Checking a proposed bound for a multi-spin Ising model in a transverse field on a graph of six sites and eight bonds

Each site has a spin ½ with Pauli matrices X, Y, Z, and a string is a product of these. A bound on the lowest eigenvalue E₀ is claimed by adding the numbered lines. Is the proof sound, and is the claim true?
  (a) H = −Z₂Z₃Z₄ − 4Z₂Z₃Z₅ − 4Z₂Z₄Z₅ − 3Z₃Z₄Z₅ − X₁ − X₂ − X₃ − X₄ − 2X₅ − X₆
    (1) −X₁ ≥ −1
    (2) −X₂ − Z₂Z₃Z₄ ≥ −√2, as these anticommute
    (3) −4Z₂Z₃Z₅ ≥ −4
    (4) −X₄ − 3Z₃Z₄Z₅ ≥ −√10, as these anticommute
    (5) −2X₅ − 4Z₂Z₄Z₅ ≥ −2√5, as these anticommute
    (6) −X₆ ≥ −1
    Claim: E₀ ≥ −6 − √2 − 2√5 − √10
  (b) H = 3Z₂Z₃Z₄ + 3Z₂Z₃Z₅ + 3Z₂Z₄Z₅ + 3Z₃Z₄Z₅ − X₁ − X₂ − X₃ − X₄ − X₅ − X₆
    (1) −X₂ + 3Z₂Z₃Z₄ ≥ −√10, as these anticommute
    (2) −X₃ + 3Z₂Z₃Z₅ ≥ −√10, as these anticommute
    (3) −X₄ + 3Z₂Z₄Z₅ ≥ −√10, as these anticommute
    (4) −X₅ + 3Z₃Z₄Z₅ ≥ −√10, as these anticommute
    (5) −X₆ ≥ −1
    Claim: E₀ ≥ −1 − 4√10
  (c) H = −3Z₂Z₃Z₄ − Z₂Z₃Z₅ − Z₂Z₄Z₅ − 3Z₃Z₄Z₅ − 2X₁ − 4X₂ − 2X₃ − 2X₄ − 4X₅ − 2X₆
    (1) −2X₁ ≥ −2
    (2) −4X₂ − 3Z₂Z₃Z₄ ≥ −5, as these anticommute
    (3) −2X₃ − Z₂Z₃Z₅ ≥ −√5, as these anticommute
    (4) −2X₄ − Z₂Z₄Z₅ ≥ −√5, as these anticommute
    (5) −4X₅ − 3Z₃Z₄Z₅ ≥ −5, as these anticommute
    (6) −2X₆ ≥ −2
    Claim: E₀ ≥ −14 − 2√5

Proved bounds are rounded outwards (lower ones down, upper ones up). Percentages come from the rounded numbers as printed.

(a) Line by line:
(1) (−X₁)² = 1, so the minimum is −1.
(2) (−X₂ − Z₂Z₃Z₄)² = 2, so the minimum is −√2.
(3) (−4Z₂Z₃Z₅)² = 16, so the minimum is −4.
(4) (−X₄ − 3Z₃Z₄Z₅)² = 10, so the minimum is −√10.
(5) (−2X₅ − 4Z₂Z₄Z₅)² = 20, so the minimum is −2√5.
(6) (−X₆)² = 1, so the minimum is −1.
The left sides add up to H − (−X₃), not to H. With the missing term bounded by its size, the argument proves only E₀ ≥ −1 − √2 − 4 − √10 − 2√5 − 1 − 1 = −7 − √2 − 2√5 − √10 ≥ −16.0487, against the claimed −6 − √2 − 2√5 − √10 ≈ −15.0486.

For an upper bound, start from the state with X₁ = Z₂Z₃Z₄ = Z₂Z₃Z₅ = Z₂Z₄Z₅ = Z₃Z₄Z₅ = X₆ = 1. With c = cos θ and s = sin θ, U = exp(iθG/2) has U†PU = cP + i·sPG if P anticommutes with G. Apply U for
  G = Z₂Z₃Y₅, c₁ = 40/41, s₁ = −9/41
Only products of the fixed strings have nonzero means in the starting state, so ⟨Z₂Z₃Z₄⟩ = ⟨X₁⟩ = ⟨X₆⟩ = 1, ⟨Z₂Z₃Z₅⟩ = ⟨Z₂Z₄Z₅⟩ = ⟨Z₃Z₄Z₅⟩ = c₁ = 40/41, ⟨X₂⟩ = ⟨X₃⟩ = ⟨X₄⟩ = 0, ⟨X₅⟩ = −s₁ = 9/41. This gives ⟨H⟩ = −1 − 4·(40/41) − 4·(40/41) − 3·(40/41) − 1 − 2·(9/41) − 1 = −581/41 ≤ −14.1707. That does not contradict the claim.

On any set of mutually anticommuting strings P, Σ⟨P⟩² ≤ 1, because the operator Σ⟨P⟩P has the mean Σ⟨P⟩² and squares to that same number. These inequalities can be added with weights. The weighted sets
  2 × {X₁}
  2 × {Z₂Z₃Z₄, X₂}
  3 × {Z₂Z₃Z₅, X₂}
  6 × {Z₂Z₃Z₅, X₅}
  4 × {Z₂Z₄Z₅, X₄}
  5 × {Z₂Z₄Z₅, X₅}
  6 × {Z₃Z₄Z₅, X₃}
  1 × {Z₃Z₄Z₅, X₄}
  2 × {X₆}
add up to 2⟨Z₂Z₃Z₄⟩² + 9⟨Z₂Z₃Z₅⟩² + 9⟨Z₂Z₄Z₅⟩² + 7⟨Z₃Z₄Z₅⟩² + 2⟨X₁⟩² + 5⟨X₂⟩² + 6⟨X₃⟩² + 5⟨X₄⟩² + 11⟨X₅⟩² + 2⟨X₆⟩² ≤ 31. By Cauchy–Schwarz, with each squared coupling divided by its coefficient in that sum,
  ⟨H⟩² ≤ 31·(1/2 + 16/9 + 16/9 + 9/7 + 1/2 + 1/5 + 1/6 + 1/5 + 4/11 + 1/2) = 781076/3465,
so E₀ ≥ −15.0140. The claim is true, though its proof was not sound.

Hence −15.0140 ≤ E₀ ≤ −14.1707, a gap of 6.0% of the trial energy's depth below the spectrum's mean (at 0). Numerically (uncertified) E₀ ≈ −14.3744, so the lower bound has 76% of the slack.

(b) Line by line:
(1) (−X₂ + 3Z₂Z₃Z₄)² = 10, so the minimum is −√10.
(2) (−X₃ + 3Z₂Z₃Z₅)² = 10, so the minimum is −√10.
(3) (−X₄ + 3Z₂Z₄Z₅)² = 10, so the minimum is −√10.
(4) (−X₅ + 3Z₃Z₄Z₅)² = 10, so the minimum is −√10.
(5) (−X₆)² = 1, so the minimum is −1.
The left sides add up to H − (−X₁), not to H. With the missing term bounded by its size, the argument proves only E₀ ≥ −√10 − √10 − √10 − √10 − 1 − 1 = −2 − 4√10 ≥ −14.6492, against the claimed −1 − 4√10 ≈ −13.6491.

For an upper bound, take the state with X₁ = X₆ = 1, Z₂Z₃Z₄ = Z₂Z₃Z₅ = Z₂Z₄Z₅ = Z₃Z₄Z₅ = −1. Only products of the fixed strings have nonzero means, so ⟨X₂⟩ = ⟨X₃⟩ = ⟨X₄⟩ = ⟨X₅⟩ = 0. This gives ⟨H⟩ = 3·(−1) + 3·(−1) + 3·(−1) + 3·(−1) − 1 − 1 = −14. That is below the claimed bound, so the claim is false.

Hence −14.6492 ≤ E₀ ≤ −14, a gap of 4.6% of the trial energy's depth below the spectrum's mean (at 0). Numerically E₀ ≈ −14.2261, so the lower bound has 65% of the slack.

(c) Line by line:
(1) (−2X₁)² = 4, so the minimum is −2.
(2) (−4X₂ − 3Z₂Z₃Z₄)² = 25, so the minimum is −5.
(3) (−2X₃ − Z₂Z₃Z₅)² = 5, so the minimum is −√5.
(4) (−2X₄ − Z₂Z₄Z₅)² = 5, so the minimum is −√5.
(5) (−4X₅ − 3Z₃Z₄Z₅)² = 25, so the minimum is −5.
(6) (−2X₆)² = 4, so the minimum is −2.
The left sides add up to H. So the proof is sound, and E₀ ≥ −14 − 2√5 ≥ −18.4722.

For an upper bound, start from the state with X₁ = X₂ = X₃ = X₄ = X₅ = X₆ = 1. Apply U in turn for
  G = Z₂Z₃Y₄, c₁ = 12/13, s₁ = 5/13
  G = Z₃Z₄Y₅, c₂ = 12/13, s₂ = 5/13
Then ⟨Z₂Z₃Z₄⟩ = s₁ = 5/13, ⟨Z₂Z₃Z₅⟩ = ⟨Z₂Z₄Z₅⟩ = 0, ⟨Z₃Z₄Z₅⟩ = s₂ = 5/13, ⟨X₁⟩ = ⟨X₆⟩ = 1, ⟨X₂⟩ = c₁ = 12/13, ⟨X₃⟩ = ⟨X₄⟩ = c₁c₂ = 144/169, ⟨X₅⟩ = c₂ = 12/13. This gives ⟨H⟩ = −3·(5/13) − 3·(5/13) − 2 − 4·(12/13) − 2·(144/169) − 2·(144/169) − 4·(12/13) − 2 = −2890/169 ≤ −17.1005.

Hence −18.4722 ≤ E₀ ≤ −17.1005, a gap of 8.0% of the trial energy's depth below the spectrum's mean (at 0). Numerically E₀ ≈ −17.2731, so the lower bound has 87% of the slack.